Testing a local energy with a kink for a quadratic-plus-quartic potential on the line

(a) A particle on the line has H = −d²/dx² + V with V = x⁴ − x²/4 (ħ²/2m = 1). E₀ is its lowest energy. It is claimed that ξ = exp(|x|/2 − 3x²/4) has Hξ/ξ ≥ C = 49/40 for x ≠ 0, and hence that E₀ ≥ C. Check the argument and its conclusion.
(b) As in (a), with V = x⁴ − x²/2, ξ = exp(|x|/2 − 11x²/16 − |x|³/24) and C = 9/8.
(c) As in (a), with V = x⁴ − 2x², ξ = exp(|x|/2 − x²/4 − |x|³/6) and C = 1/5.

Bounds are rounded outwards (lower ones down, upper ones up). Gaps and percentages come from the rounded numbers as printed.

(a) The ground state has no node, so work among even states. By symmetry all formulas are written for x > 0.

With W = −ξ′/ξ = 3x/2 − 1/2 and U = V + W′ − W²,
  W′ = 3/2 and W² = 9x²/4 − 3x/2 + 1/4
  U = x⁴ − 5x²/2 + 3x/2 + 5/4
  U − 49/40 = x⁴ − 5x²/2 + 3x/2 + 1/40 = x(x − 11/12)²(x + 11/6) + (1/48)(x − 1)² + x/864 + 1/240 ≥ 0
so the premise is right. But W jumps from 1/2 to −1/2 at the origin, which adds −δ(x) to U. The argument proves only H + δ(x) ≥ 49/40.

The state ψ = e^(−ax²/2) has ⟨xⁿ⁺²⟩/⟨xⁿ⟩ = (n + 1)/(2a), and kinetic energy a/2. So ⟨H⟩ = a/2 + 3/(4a²) − 1/(8a), which has a minimum near a = 1.38, and a = 3/2 gives E₀ ≤ 3/4 + 1/3 − 1/12 = 1. That is less than C, so the conclusion is false.

A valid lower bound. For real W(x), integrating ‖ψ′ + Wψ‖² by parts gives H = A†A + U, with A = d/dx + W and U = V + W′ − W² (W(0) = 0 leaves no boundary term). As A†A ≥ 0, E₀ ≥ inf U, and a number lies under U if the difference can be written with no negative term. With W = bx² + ax, U = (1 − b²)x⁴ − 2abx³ − (a² + 1/4)x² + 2bx + a, and inf U is largest near a = 0.843 and b = 0.383. For W = x²/3 + 5x/6,
  W′ = 2x/3 + 5/6 and W² = x⁴/9 + 5x³/9 + 25x²/36
  U = 8x⁴/9 − 5x³/9 − 17x²/18 + 2x/3 + 5/6
  U − 5/6 = 8x⁴/9 − 5x³/9 − 17x²/18 + 2x/3 = x(x − 4/5)²(8x/9 + 157/320) + (361/960)x(x − 92/95)² ≥ 0
so E₀ ≥ 5/6 > 0.833.

So 0.833 ≤ E₀ ≤ 1.000, a gap of 17% of the zero-point energy (0.983). Numerically (uncertified) E₀ ≈ 0.9676. On the same scale the lower bound misses it by 14%, and the upper by 3.3%. C = 1.225 lies above the numerical E₀ by 26% of that scale.

(b) With W = −ξ′/ξ = x²/8 + 11x/8 − 1/2 and U = V + W′ − W²,
  W′ = x/4 + 11/8 and W² = x⁴/64 + 11x³/32 + 113x²/64 − 11x/8 + 1/4
  U = 63x⁴/64 − 11x³/32 − 145x²/64 + 13x/8 + 9/8
  U − 9/8 = 63x⁴/64 − 11x³/32 − 145x²/64 + 13x/8 = x(x − 1)²(63x/64 + 13/8) ≥ 0
so the premise is right. But W jumps from 1/2 to −1/2 at the origin, which adds −δ(x) to U. The argument proves only H + δ(x) ≥ 9/8.

The state ψ = e^(−ax²/2) has ⟨xⁿ⁺²⟩/⟨xⁿ⟩ = (n + 1)/(2a), and kinetic energy a/2. So ⟨H⟩ = a/2 + 3/(4a²) − 1/(4a), which has a minimum near a = 1.33, and a = 3/2 gives E₀ ≤ 3/4 + 1/3 − 1/6 = 11/12 < 0.917. That is less than C, so the conclusion is false.

A valid lower bound. With W = bx² + ax, U = (1 − b²)x⁴ − 2abx³ − (a² + 1/2)x² + 2bx + a, and inf U is largest near a = 0.735 and b = 0.417. For W = 7x²/16 + 3x/4,
  W′ = 7x/8 + 3/4 and W² = 49x⁴/256 + 21x³/32 + 9x²/16
  U = 207x⁴/256 − 21x³/32 − 17x²/16 + 7x/8 + 3/4
  U − 545/768 = (x − 1)²(207x²/256 + 367x/384 + 31/768) + x³/192 ≥ 0
so E₀ ≥ 545/768 > 0.709.

So 0.709 ≤ E₀ ≤ 0.917, a gap of 22% of the zero-point energy (0.933). Numerically (uncertified) E₀ ≈ 0.8700. On the same scale the lower bound misses it by 17%, and the upper by 5.0%. C = 1.125 lies above the numerical E₀ by 27% of that scale.

(c) With W = −ξ′/ξ = x²/2 + x/2 − 1/2 and U = V + W′ − W²,
  W′ = x + 1/2 and W² = x⁴/4 + x³/2 − x²/4 − x/2 + 1/4
  U = 3x⁴/4 − x³/2 − 7x²/4 + 3x/2 + 1/4
  U − 1/5 = 3x⁴/4 − x³/2 − 7x²/4 + 3x/2 + 1/20 = x(x − 23/20)²(3x/4 + 49/40) + (121/1600)(x − 4/5)² + 3x/3200 + 1/625 ≥ 0
so the premise is right. But W jumps from 1/2 to −1/2 at the origin, which adds −δ(x) to U. The argument proves only H + δ(x) ≥ 1/5.

Take ψ = (1 + x²)φ with φ = e^(−7x²/8), so that ψ′/φ = x/4 − 7x³/4. Averaging over the normalized φ², ⟨xⁿ⁺²⟩/⟨xⁿ⟩ = 2(n + 1)/7, so ⟨x²⟩ = 2/7, ⟨x⁴⟩ = 12/49, ⟨x⁶⟩ = 120/343 and ⟨x⁸⟩ = 240/343. Then
  norm = ⟨x⁴ + 2x² + 1⟩ = 12/49 + 4/7 + 1 = 89/49
  kinetic = ⟨49x⁶/16 − 7x⁴/8 + x²/16⟩ = 15/14 − 3/14 + 1/56 = 7/8
  potential = ⟨x⁸ − 3x⁴ − 2x²⟩ = 240/343 − 36/49 − 4/7 = −208/343
and E₀ ≤ (7/8 − 208/343)/(89/49) = 737/4984 < 0.148. That is less than C, so the conclusion is false.

A valid lower bound. With W = ax², U = (1 − a²)x⁴ − 2x² + 2ax, and inf U is largest near a = 0.677. For W = 2x²/3,
  W′ = 4x/3 and W² = 4x⁴/9
  U = 5x⁴/9 − 2x² + 4x/3
  U + 4/25 = 5x⁴/9 − 2x² + 4x/3 + 4/25 = x(x − 9/8)²(5x/9 + 5/4) + (7/64)(x − 6/5)² + 53x/3840 + 1/400 ≥ 0
so E₀ ≥ −4/25 = −0.16.

So −0.160 ≤ E₀ ≤ 0.148, a gap of 27% of the zero-point energy (1.14). Numerically (uncertified) E₀ ≈ 0.1378. On the same scale the lower bound misses it by 26%, and the upper by 0.89%. C = 0.2 lies above the numerical E₀ by 5.5% of that scale.